Is there a gap in a chain of 3 species with biased exchange?

Each site of an infinite chain has the states |0⟩, |1⟩, |2⟩, and H = Σhᵢ, where hᵢ acts on 2 consecutive sites as P₁ + P₂ + P₃ + (1/4)P₄, with orthogonal projectors on
P₁: 3|01⟩ − |10⟩
P₂: 3|02⟩ − |20⟩
P₃: |12⟩ − 3|21⟩
P₄: the span of |11⟩, |22⟩
Bound Δ, the infimum of the positive spectrum over all finite defects and domain walls between zero-energy states.

All bounds are rounded outwards (lower ones down, upper ones up). The percentage width comes from the printed bounds, as does the percentage after “at least”, which is rounded down.

The moves conserve the counts N(1) and N(2). Up to period 3, the repeating pattern on which no term acts is 0.

Upper bounds. H maps a finite defect in such patterns only to other shapes and positions of it, and any positive level among these is at least Δ (z is the Bloch phase per step, tried at ±1). A search of hundreds of defects for low levels gave this example:
- …000 1 000… only hops, in steps of 1. On it 10H = 10 − 3z − 3z⁻¹. At z = 1 this is 2/5.

On 3 sites, h₁+h₂ splits the strings on which it acts into connected classes:
001 010 100 (and 1 more with this spectrum): [[9,−3,0], [−3,10,−3], [0,−3,1]]/10, eigenvalues 0, 7/10, 13/10
011 101 110 (and 3 more with this spectrum): [[23,−6,0], [−6,20,−6], [0,−6,7]]/20, characteristic polynomial 400x³ − 1000x² + 689x − 107, eigenvalues 0.219, 0.863, 1.42
012 021 102 120 201 210: [[10,−3,−3,0,0,0], [−3,18,0,0,−3,0], [−3,0,10,−3,0,0], [0,0,−3,2,0,−3], [0,−3,0,0,10,−3], [0,0,0,−3,−3,10]]/10, eigenvalues 0, 7/10 (×2), 13/10 (×2), 2
111 (and 1 more with this spectrum): 1/2

A short certificate, checked exactly, is M = {h₁,h₂} + ΣᵢΣ_P aᵢ(P) g(P) Pᵢ ≥ 0, where h = Σg(P) P:
projector | g | a₁, a₂ | g − Σa
P₁ | 1 | 0.3, 0.57 | 0.13
P₂ | 1 | 0.2, 0.67 | 0.13
P₃ | 1 | 0.45, 0.42 | 0.13
P₄ | 1/4 | 0.06, 0.06 | 0.13
The anticommutators have total weight 1 at distance 1, as in H², and farther terms commute and have products ≥ 0. So the translates of M add up to at most H² − 0.13H, and Δ ≥ 0.13.

Lower bounds. Let εₘ be the least nonzero level of m consecutive terms with open ends. Terms more than 1 apart commute, so their products are ≥ 0, and ‖h‖ ≤ 1. Squaring the block and adding its translates, as Knabe did, then gives Δ ≥ (mεₘ − 1)/(m − 1). Gosset and Mozgunov's weights j(m + 1 − j) on the terms give (28/27)(ε₆ − 3/28) at m = 6. More flexibly, a semidefinite program makes Σᵢⱼhᵢhⱼ/(m − |i − j|) − γΣhᵢ/m + Y⊗1 − 1⊗Y ≥ 0 on the block, where Y acts on the excited states of m − 1 terms, within each class of strings that they connect. Over all translates Y cancels and only distant products are missing, so H² ≥ γH and Δ ≥ γ.
m | largest matrix | εₘ ≥ | in the class of | Knabe | Gosset–Mozgunov | unknowns in Y | γ | seconds
2 | 6 | 0.2185 | 011 | none | none | 5 | 0.179 | 0.03
3 | 12 | 0.1927 | 0122 | none | none | 47 | 0.399999 | 0.06
4 | 30 | 0.1883 | 00122 | none | none | – | not run | 0.01
5 | 90 | 0.1874 | 000122 | none | 0.0487 | – | not run | 0.03
6 | 210 | 0.1873 | 0000122 | 0.0247 | 0.0831 | – | not run | 0.1

What mattered at m = 3. Each version of that inequality is limited by a worst block state (uncertified), whose products at distance 0, 1, … add up to about the best γ, in units of its energy. With Y = 0 it has 8, 84, 8% of its energy on successive terms, whereas Y forces equal shares.
version | % of its energy in the leading parts of h | products by distance | γ
Y = 0 | P₄: 88, P₂: 6, P₃: 6, the rest: <1 | 0.342, −0.210, 0.001 | 0.131
no products beyond distance 1 | P₂: 51, P₁: 49 | 1.000, −0.600 | 0.399999
full | P₁: 56, P₂: 44 | 1.000, −0.600, ≈0 | 0.399999

So 0.399999 ≤ Δ ≤ 2/5, a width of under 0.001% of the upper bound. The level ε₆ ≤ 0.1874, with 5, 88, 6, 1, <1, ≈0% of its energy on successive terms, lies at least 53% below Δ: the ends put it inside the bulk gap.